Lower bounds from spin-reflection positivity for a C₁₂H₁₂ hydrocarbon with one hexagon in the Hubbard model

The molecule is C₁₂H₁₂, with the SMILES C=CC=C1C(=C)C=CC(=C)C1=C. Its 12 carbons, numbered in that order, have one π orbital each, and the 12 bonds are 1–2–3–4–5–6, 7–8–9–10, 11–12, 4–11, 5–7 and 9–11. The Hamiltonian is H = −t Σ hᵢⱼ + U Σ nᵢ↑nᵢ↓, where hᵢⱼ = Σσ (c†ᵢσ cⱼσ + h.c.) hops along a bond. Here t = 1 and U = 6, so energies are in units of t.

E(M) is the lowest energy of this finite lattice model with 12 π electrons and Sᶻ = M, that is, with total spin at least M. We certify these energies and the spin gap.

Bounds are rounded outwards (lower ones down, upper ones up), unless marked ≈. Differences and percentages come from the printed numbers.

Atoms 1, 3, 5, 8, 10 and 11 form one sublattice, against six in the other, and we start from half the difference, M = 0. Exchange particles and holes for the down spins, with a sign on one sublattice. A state becomes a 924×924 matrix W, indexed by the occupations a of six up electrons and b of six down holes. H acts as L(W) = TW + WT + D∘W, where T is the spinless hopping, ∘ multiplies entries, and D(a, b) = 36 − 6a·b. The cross term is minus a Gram matrix.

Replacing a Hermitian W by |W| can't raise that term and changes no other, so some lowest state has W₀ ⪰ 0 (Lieb). If W ≻ 0 and L(W) ⪰ eW, then E(0) tr(W₀W) = tr(W₀L(W)) ≥ e tr(W₀W). This matrix form of Barta's bound needs only 924×924 factorizations for 853,776 amplitudes. The Hückel levels are ±2.3431, ±1.6481, ±1.4734, ±1.1451, ±0.4272 and ±0.3593. W = 1 has L(W) = 2T, so the lowest six give e ≈ 2×(−7.3962) = −14.7924. The best determinant found gives −3.85681 and a converged Lanczos vector −4.97909. Errors below are measured from the latter, as shares of the correlation energy between the two, 1.12228.

The matrix exp(−βT) is a projected spin-density-wave state, and multiplying its entries by exp(−gD), a Gutzwiller factor, keeps it positive. With tr W² = 1 and δ = 10⁻⁷ added to the diagonal, the largest e and the Rayleigh quotient bracket E(0) (a dash is below −100):

β | g = 0 | g = 0.05 | g = 0.1 | g = 0.2 | g = 0.3
0.15 | [−9.4, −2.9] | [−10.6, −2.3] | [−11.6, −1.8] | [−12.9, −1.1] | [−13.8, −0.6]
0.3 | [−7.3, −4.08] | [−7.6, −3.7] | [−9.0, −3.1] | [−11.3, −2.0] | [−12.7, −1.1]
0.4 | [−21, −4.08] | [−6.2, −4.18] | [−7.7, −3.7] | [−10.3, −2.5] | [−12.1, −1.5]
0.7 | [–, −2.6] | [−23, −4.09] | [−6.6, −4.52] | [−8.2, −3.6] | [−10.7, −2.3]
1.5 | [–, 0.9] | [−56, −2.1] | [−20, −3.9] | [−8.5, −4.51] | [−9.2, −3.3]
3 | [–, 2.7] | [−78, −0.7] | [−33, −2.9] | [−16, −4.36] | [−12.2, −3.5]

The best lower bound here, at β = 0.4 and g = 0.05, errs by 109%, and the best upper bound, at β = 0.7 and g = 0.1, by 41%. Lanczos vectors grown from W = 1 needn't be positive, so δ is tuned for their lower bounds.

steps | least eigenvalue of W | δ | E(0) ≥ | error | E(0) ≤ | error
4 | −0.01 | 0.03 | −7.30 | 207% | −4.171 | 72%
8 | −0.006 | 0.03 | −7.49 | 224% | −4.738 | 21%
12 | −0.007 | 0.03 | −9.79 | 429% | −4.906 | 6.5%
16 | −0.004 | 0.03 | −10.33 | 477% | −4.963 | 1.4%
24 | −3×10⁻⁴ | 0.003 | −7.77 | 249% | −4.97857 | 0.046%
32 | 7×10⁻⁶ | 10⁻⁴ | −5.92 | 84% | −4.97907 | 0.0018%

After 124 Lanczos steps, W's eigenvalues begin 0.456, 0.360, 0.249, 0.225 and 0.212. With δ = 10⁻⁹ it proves −4.97911 ≤ E(0) ≤ −4.97909, in 17 s. Other sectors go the same way.

M | size of W | free electrons | E(M) ≥ | E(M) ≤ | E(M) − E(M − 1)
0 | 924 | −14.7924 | −4.9792 | −4.9790 | –
1 | 792 | −14.0738 | −4.7721 | −4.7720 | [0.2069, 0.2072]
2 | 495 | −13.2194 | −4.4658 | −4.4657 | [0.3062, 0.3064]
3 | 220 | −10.9292 | −3.7420 | −3.7419 | [0.7237, 0.7239]
4 | 66 | −7.9824 | −2.7784 | −2.7782 | [0.9635, 0.9638]
5 | 12 | −4.6862 | −1.5434 | −1.5433 | [1.2348, 1.2351]
6 | 1 | 0.0000 | 0.0000 | 0.0000 | [1.5433, 1.5434]

So the ground state is a singlet, and the lowest state of higher spin is 0.2069 to 0.2072 above it, against 0.7186 for free electrons.